The second [3,1]P° level of four electrons on a many-valley donor of charge 13, from its neighbours in Z

In an isotropic effective-mass model, four electrons with spin and valley labels are bound to a fixed charge Z = 13. In the continuum and in effective hartree, H = Σᵢ(pᵢ²/2 − 13/rᵢ) + Σᵢ<ⱼ 1/rᵢⱼ. The sector [3,1]P° has an orbital function of Young symmetry [3,1] (three electrons can share an orbital, but not four), L = 1 and odd parity, with multiplets at E₁ ≤ E₂ ≤ …. Separate calculations give lower bounds on Y = E₁ + E₂ for two other values of the attracting charge Z, and for each two orthonormal trial states whose sums have kinetic energy at most T, ⟨Σ1/rᵢ⟩ at least A and repulsion at most B:
Z | Y ≥ | T | A | B
10 | −273.1880 | 273.1824 | 58.8243 | 41.8790
18 | −947.3542 | 947.3465 | 109.7158 | 80.1922
For Z = 13 it's also known that −242.7825 ≤ E₁ ≤ −242.6533.
What do these prove about E₂ at Z = 13, with no new integrals?

Bounds are rounded outwards (lower ones down, upper ones up), with square roots rounded up and Y/Z² down. Gaps come from the printed bounds.

E₂ isn't a minimum over states, but by Ky Fan's principle Y is a minimum over orthonormal pairs (in one component of each multiplet), so each row gives an upper bound T − 13A + B. Shrinking all lengths by s makes that s²T − s(13A − B), whose least value is −(13A − B)²/(4T).
From Z = 10: 13A − B = 722.8369, so Y ≤ −449.6545 as it stands, and Y ≤ −478.1541 at s ≈ 1.3230.
From Z = 18: 13A − B = 1346.1132, so Y ≤ −398.7667 as it stands, and Y ≤ −478.1832 at s ≈ 0.7105.

Without repulsion the sector begins with 1s³2p at −274.625; 1s³3p at −262.8889, so Y ≥ −(229/72)Z² ≥ −537.5139. Gaps below are measured from −478.1832, relative to the 59.3307 between these two.

1. In lengths 1/Z, H/Z² has a unit attracting charge and a positive repulsion of strength 1/Z. So Y/Z² can only rise as Z falls, and Y ≥ (13/18)² × (−947.3542) ≥ −494.1447, a gap of 27%.
2. A minimum of linear functions of Z is concave, and lies above its chords. As 13 = (5/8)·10 + (3/8)·18, Y ≥ (5/8)(−273.1880) + (3/8)(−947.3542) ≥ −526.0004, a gap of 81%. Even −(229/72)Z² alone would lose (229/72) × 3 × 5 = 47.7 to this chord, against the 47.8 lost here.
3. Likewise Y/Z² is concave in 1/Z. As 1/13 = (25/52)/10 + (27/52)/18, Y ≥ 169[(25/52)(−2.7318800) + (27/52)(−2.9239328)] ≥ −478.5404, a gap of 0.60%.
4. By the dilation above, √(−Y) is a maximum of the linear functions (ZA − B)/(2√T), so it's convex in Z. Then √(−Y) ≤ (5/8) × 16.528400 + (3/8) × 30.779120, and Y ≥ −478.4028, a gap of 0.37%.
5. Its slope never exceeds the limit √(229/72), so Z = 10 alone gives √(−Y) ≤ 16.528400 + 3 × 1.783412, and Y ≥ −478.6748, a gap of 0.83%.

Thus −478.4028 ≤ Y ≤ −478.1832, by step 4. Subtracting the opposite bounds on E₁ gives −235.7495 ≤ E₂ ≤ −235.4007, and E₂ − E₁ ≥ 6.9038. Uncertified, an interpolation of separate variational energies at Z = 4, 6, 10 and 18 gives Y ≈ −478.2831, and step 4 with those energies as inputs gives −478.3960. So of the gap of 0.2196, about 0.0999 is in the borrowed trial states, 0.1129 in the chord and 0.0068 in the given lower bounds.